Sum-rule bounds on the π polarizability of 3-fluoropyridine

3-Fluoropyridine, C₅H₄FN, is the planar ring N–CH–C(F)–CH–CH–CH, numbered 1 to 6 in that order, with F7 on C3. The ring atoms lie on a circle in the yz plane, with z pointing from its centre to N1 and numbers increasing from +z towards +y, and outside bonds are radial. It has N1–C2 = 1.33, C2–C3 = 1.40, C3–C4 = 1.39, C4–C5 = 1.40, C5–C6 = 1.40, C6–N1 = 1.33, C3–F7 = 1.34 and C–H = 1.09 Å. Ĥ is the Coulomb Hamiltonian of 8 π electrons (42 more are frozen) in 7 orbitals: π₁² π₂² π₃² π₄² of Hartree–Fock (RHF) in cc-pVDZ, and the 3 virtual π combinations closest to the STO-3G space. Its rounded integrals define a finite-basis problem, not the continuum one. Energies are in Eh, with totals counted from E(RHF) = −345.565 Eh. The Fock levels are π₁ −0.703 (84% on F7), π₂ −0.546 (28% on N1), π₃ −0.391 (38% on C4), π₄ −0.351 (27% on C6), π₅ 0.199 (33% on C4), π₆ 0.213 and π₇ 0.435. Percentages are uncertified weights of orbitals on atoms and, below, of vectors in excitations i → a of the RHF determinant (only the largest are listed).

ψ is the lowest of 490 ¹A′ states (in Cs). An excited state n, at ω above it, has strength s = |⟨n|Y|ψ⟩|², where Y sums the electrons' coordinates. Bound α_yy = 2Σs/ω, and likewise α_zz, in atomic units, from the sums m_k = Σsωᵏ, which are expectation values in ψ, and a sharp floor under ω. Bounds are rounded outwards. Widths are taken from the printed bounds; other table entries, intermediate steps and diagnostics use unrounded values.

Y takes ψ into 489 excited ¹A′ states, as 44% π₄ → π₅, 35% π₃ → π₆ and 5.0% π₄ → π₆. The lowest (46% π₄ → π₅) has ω ≥ Δ = 0.240. Both ψ and Δ come from an untimed diagonalization, and are then verified. The sums are m₀ = 4.62018, m₁ = 2.03395, m₂ = 0.925766 and m₃ = 0.446288. Putting every ω at Δ gives Unsöld's α_yy ≤ 2m₀/Δ = 9.2404/0.240 ≈ 38.6. The mean is a₁ = m₁/m₀ = 0.44023, so by convexity α_yy ≥ 9.2404/0.44023 ≈ 20.9. With the variance b₁² = m₂/m₀ − a₁² ≈ 0.00657, the worst case is a 2×2 matrix with elements a₁, b₁ and a* that has one level at Δ. That needs a* = 0.240 + 0.00657/(0.44023 − 0.240) ≈ 0.2728, so α_yy ≤ 9.2404/(0.44023 − 0.00657/0.2728) ≈ 22.3. From m₃ the true element is a₂ ≈ 0.8358, and 9.2404/(0.44023 − 0.00657/0.8358) ≈ 21.37 is a lower bound again. In general the sums through m_2k fix k Lanczos steps, and α_yy = 2m₀/(a₁ − b₁²/(a₂ − b₂²/…)). As the derivatives of 1/ω alternate in sign, this is too low when cut off after a_k (Gauss), and too high when closed by the a* that puts a pole at Δ (Radau):
k | a_k | b_k | a* | α_yy ≥ | ≤ | width/middle
1 | 0.4402 | 0.08106 | 0.2728 | 20.9 | 22.3 | 6.5%
2 | 0.8358 | 0.2806 | 0.3798 | 21.37 | 21.51 | 0.65%
3 | 0.8241 | 0.5709 | 0.9736 | 21.421 | 21.465 | 0.21%
4 | 1.326 | 0.5820 | 1.202 | 21.447 | 21.460 | 0.061%
5 | 1.622 | 0.6090 | 1.123 | 21.4552 | 21.4582 | 0.014%

The 5 steps take 0.5 ms. At k = 2, Gauss puts the rounded strengths 4.448 at 0.424 and 0.173 at 0.852, and Radau 0.146 at 0.240, 4.390 at 0.437 and 0.084 at 0.979. The uncertified spectrum's main lines are 0.0808 at 0.240 (46% π₄ → π₅), 3.84 at 0.432 (32% π₃ → π₆) and 0.315 at 0.437 (43% π₃ → π₅). Radau's pole at Δ gives 5.7% of its bound, and the real level 3.1% of α_yy. The upper side has 33% of the unrounded slack. The oscillator strengths sum to 2m₁ = 4.07, against 8 active electrons.

Z takes ψ into 489 excited ¹A′ states, as 44% π₄ → π₆, 37% π₃ → π₅ and 4.2% π₄ → π₅. The lowest (46% π₄ → π₅) has ω ≥ Δ = 0.240. Here m₀ = 4.260, so α_zz ≤ 8.520/0.240 ≈ 35.5, and then:
k | a_k | b_k | a* | α_zz ≥ | ≤ | width/middle
1 | 0.4455 | 0.07270 | 0.2657 | 19.12 | 20.02 | 4.6%
2 | 0.8735 | 0.2459 | 0.3395 | 19.388 | 19.458 | 0.36%
3 | 1.037 | 0.5079 | 0.6098 | 19.407 | 19.423 | 0.082%

By each table's last row, the difference α_yy − α_zz lies in [2.0322, 2.0512], and its sign is settled at k = 1. At a frequency ν < 0.240, 2/ω becomes 1/(ω − ν) + 1/(ω + ν). At k = 5, the ν² coefficient of α_yy lies in [122.60, 123.18], and α_yy(ν) in:
ν | k = 1 | k = 2 | k = 5
0.072 | [21.5, 23.2] | [21.99, 22.19] | [22.1127, 22.1196]
0.14 | [23.3, 26.7] | [23.94, 24.44] | [24.214, 24.254]
0.22 | [27.9, 55.4] | [29.1, 34.8] | [30.6, 32.5]